Handy–Bessis bounds for the potential −0.5/r + 0.5r + 0.5r² + 0.1r³ (four dimensions, ℓ = 2)

A particle in four dimensions has H = p² + V(r), with V = −0.5/r + 0.5r + 0.5r² + 0.1r³ and ħ = 2m = 1. Its angular momentum is ℓ = 2. Bound the lowest level of this sector, E₀.

Bounds, including derived ones, are rounded outwards (lower ones down, upper ones up). Widths and widening factors come from the printed numbers.

The reduced radial function u obeys −u″ + Uu = Eu, with U = 8.75r⁻² − 0.5r⁻¹ + 0.5r + 0.5r² + 0.1r³, and vanishes at the origin like r^(7/2). The lowest state has no node, so μₜ = ∫rᵗ Gu dr, with G = r^(7/2), are the moments of a positive measure. For a test function Gh, (H − E)Gh = GR with
  R = −h″ − 7r⁻¹h′ + (0.1r³ + 0.5r² + 0.5r − 0.5r⁻¹ − E)h.
At E = E₀, ∫GRu dr = 0. Taking h = rᵗ gives
  0.1μₜ₊₃ + 0.5μₜ₊₂ + 0.5μₜ₊₁ − Eμₜ − 0.5μₜ₋₁ − t(t + 6)μₜ₋₂ = 0
With μ₀ = 1, in terms of E, μ₁, μ₋₁ and μ₂,
  μ₃ = 10E − 5μ₁ + 5μ₋₁ − 5μ₂
  μ₄ = 5 − 50E + 25μ₁ + 10Eμ₁ + 45μ₋₁ + 20μ₂
  μ₅ = 135 + 200E − 95μ₁ − 50Eμ₁ − 250μ₋₁ − 75μ₂ + 10Eμ₂
  μ₆ = −700 − 750E + 100E² + 620μ₁ + 150Eμ₁ + 1025μ₋₁ + 50Eμ₋₁ + 280μ₂ − 100Eμ₂

Their Hankel matrix must be positive, also when weighted by r⁻¹. For instance,
  μ₁μ₃ − μ₂² = 10Eμ₁ − 5μ₁² − 5μ₁μ₂ + 5μ₁μ₋₁ − μ₂² ≥ 0
  μ₂μ₄ − μ₃² = −100E² + 100Eμ₁ + 5μ₂ + 50Eμ₂ − 100Eμ₋₁ − 25μ₁² − 25μ₁μ₂ + 10Eμ₁μ₂ + 50μ₁μ₋₁ − 5μ₂² + 95μ₂μ₋₁ − 25μ₋₁² ≥ 0
Where that fails, some h has R > 0, which the integral above forbids at E₀. At E = 7.2,
  h = r⁵ − 140r³ + 1060r² − 3035r + 3127
  h′ = 5r⁴ − 420r² + 2120r − 3035
  h″ = 20r³ − 840r + 2120
  R = 0.1r⁸ + 0.5r⁷ − 13.5r⁶ + 28.8r⁵ + 156r⁴ + 278.2r³ − 7516r² + 26665.5r − 37956.9 + 19681.5r⁻¹
R is positive for r > 0, with minimum 8.6 at r ≈ 2.89. As h > 0 too, the local energy E + R/h exceeds E, and E₀ > 7.2 (Barta).
At E = 7.75,
  h = r⁷ + 1000r⁶ − 19000r⁵ + 142000r⁴ − 517000r³ + 871000r² − 353400r − 440500
  h′ = 7r⁶ + 6000r⁵ − 95000r⁴ + 568000r³ − 1551000r² + 1742000r − 353400
  h″ = 42r⁵ + 30000r⁴ − 380000r³ + 1704000r² − 3102000r + 1742000
  R = 0.1r¹⁰ + 100.5r⁹ − 1399.5r⁸ + 5192.25r⁷ + 2049.5r⁶ + 46259r⁵ − 1021340r⁴ + 5195500r³ − 12568700r² + 16042100r − 10345425 + 2694050r⁻¹
R is positive for r > 0, with minimum 470 at r ≈ 3.37. Here h changes sign at r ≈ 3.43. Kept only where h < 0, so that hR < 0, the test function is a trial state of energy below E, so E₀ < 7.75.
The table has the best bounds found as more moments are used, each with an exactly checked h. Diagonalization guides the search for E. The interval's width is relative to the first excitation energy in this sector, E₁ − E₀ ≈ 4.02.

moments up to | matrix size | E₀ | width | seconds
r⁴ | 3 | none | — | 0.02
r⁶ | 4 | ≥ 5.8 | — | 0.04
r⁸ | 5 | [7.30, 11.5] | 1.0 | 0.06
r¹⁰ | 6 | [7.45, 7.70] | 0.062 | 0.04
r¹² | 7 | [7.51, 7.575] | 0.016 | 0.08
r¹⁴ | 8 | [7.5617, 7.573] | 0.0028 | 0.06
r¹⁶ | 9 | [7.5635, 7.5649] | 3.5×10⁻⁴ | 0.09
r²⁰ | 11 | [7.564249, 7.564301] | 1.3×10⁻⁵ | 0.1
r²⁴ | 13 | [7.56425845, 7.56425917] | 1.8×10⁻⁷ | 0.2

With moments up to r¹⁰: leaving out the matrix weighted by r⁻¹ widens the interval to [7.45, 7.98], by a factor of 2.1. Any positive factor may multiply both the measure and the test function, which changes the recursion. With moments up to r¹⁰, and factors scaled to the diagonalized state's size:

factor | E₀ | width
exp(−r) | [7.535, 7.62] | 0.021
exp(−2r) | [7.529, 7.579] | 0.012
exp(−5r) | [7.515, 7.72] | 0.051
exp(−0.2r²) | [7.550, 7.5660] | 0.0040
exp(−0.5r²) | [7.564250, 7.56437] | 3.0×10⁻⁵
exp(−r²) | ≤ 7.73 | —

With the factor exp(−0.5r²),
  R = −h″ + (2r − 7r⁻¹)h′ + (0.1r³ − 0.5r² + 0.5r + 8 − 0.5r⁻¹ − E)h
  0.1μₜ₊₃ − 0.5μₜ₊₂ + 0.5μₜ₊₁ + [2(t + 4) − E]μₜ − 0.5μₜ₋₁ − t(t + 6)μₜ₋₂ = 0
At E = 7.5,
  h = r³ + 1000r² − 2600r + 33000
  h′ = 3r² + 2000r − 2600
  h″ = 6r + 2000
  R = 0.1r⁶ + 99.5r⁵ − 759.5r⁴ + 5106.5r³ − 13300.5r² + 9473r + 1800 + 1700r⁻¹
R is positive for r > 0, with minimum 260 at r ≈ 1.94. Also h > 0, so E₀ > 7.5.
At E = 7.585,
  h = r³ − 5.2r² + 6r − 90
  h′ = 3r² − 10.4r + 6
  h″ = 6r − 10.4
  R = 0.1r⁶ − 1.02r⁵ + 3.7r⁴ − 8.185r³ + 24.542r² − 54.91r + 42.85 + 3r⁻¹
R is positive for r > 0, with minimum 0.18 at r ≈ 1.98. Here h changes sign at r ≈ 6.44, so E₀ < 7.585.

moments up to | E₀ with this factor | width | seconds
r⁴ | ≤ 125.5 | — | 0.04
r⁶ | [7.51, 7.579] | 0.017 | 0.03
r⁸ | [7.5635, 7.5653] | 4.5×10⁻⁴ | 0.03
r¹⁰ | [7.564250, 7.56437] | 3.0×10⁻⁵ | 0.04
r¹² | [7.56425845, 7.5642608] | 5.8×10⁻⁷ | 0.07
r¹⁴ | [7.56425887, 7.56425906] | 4.7×10⁻⁸ | 0.08

Perturbation theory about the Coulomb potential −14/r, whose lowest state is r^(7/2) exp(−2r), multiplies that state by 1 + h₁ + h₂ + …, with
  h₁ = (8640r − 1225r² − 280r³ − 28r⁴)/4480
  h₂ = (4191039225r² − 1167234600r³ − 143874780r⁴ + 23776704r⁵ + 9964640r⁶ + 994560r⁷ + 47040r⁸)/2408448000
Its partial sums, of the terms as rounded, compare with the best bounds on E₀ as follows.

order | energy term | sum | (sum − nearer bound)/(E₁ − E₀)
0 and 1 | 453/56 ≈ 8.089 | 8.089 | 0.13
2 | ≈ −1.807 | 6.282 | −0.32
3 | ≈ 10.048 | 16.330 | 2.2
4 | ≈ −102.803 | −86.473 | −23

Let E* be the lowest level for ℓ = 3. With test functions r^(9/2) exp(−0.5r²) h,
  R = −h″ + (2r − 9r⁻¹)h′ + (0.1r³ − 0.5r² + 0.5r + 10 − 0.5r⁻¹ − E)h
  0.1μₜ₊₃ − 0.5μₜ₊₂ + 0.5μₜ₊₁ + [2(t + 5) − E]μₜ − 0.5μₜ₋₁ − t(t + 8)μₜ₋₂ = 0
  μ₃ = −100 + 10E − 5μ₁ + 5μ₋₁ + 5μ₂
  μ₄ = −495 + 50E − 145μ₁ + 10Eμ₁ + 115μ₋₁ + 20μ₂
  μ₅ = −1775 + 200E − 695μ₁ + 50Eμ₁ + 550μ₋₁ − 65μ₂ + 10Eμ₂
At E = 9.46,
  h = r³ + 300r² − 800r + 12000
  h′ = 3r² + 600r − 800
  h″ = 6r + 600
  R = 0.1r⁶ + 29.5r⁵ − 229.5r⁴ + 1756.54r³ − 5038.5r² + 3785r + 880 + 1200r⁻¹
R is positive for r > 0, with minimum 200 at r ≈ 2.10. Also h > 0, so E* > 9.46.
At E = 9.564,
  h = r³ − 4.8r² + 4.5r − 94
  h′ = 3r² − 9.6r + 4.5
  h″ = 6r − 9.6
  R = 0.1r⁶ − 0.98r⁵ + 3.35r⁴ − 7.614r³ + 27.4572r² − 66.638r + 52.766 + 6.5r⁻¹
R is positive for r > 0, with minimum 0.20 at r ≈ 2.12. Here h changes sign at r ≈ 6.39, so E* < 9.564.
Moments up to r¹⁴ put E* in [9.54718579, 9.54718595], and E* − E₀ in [1.98292673, 1.98292708].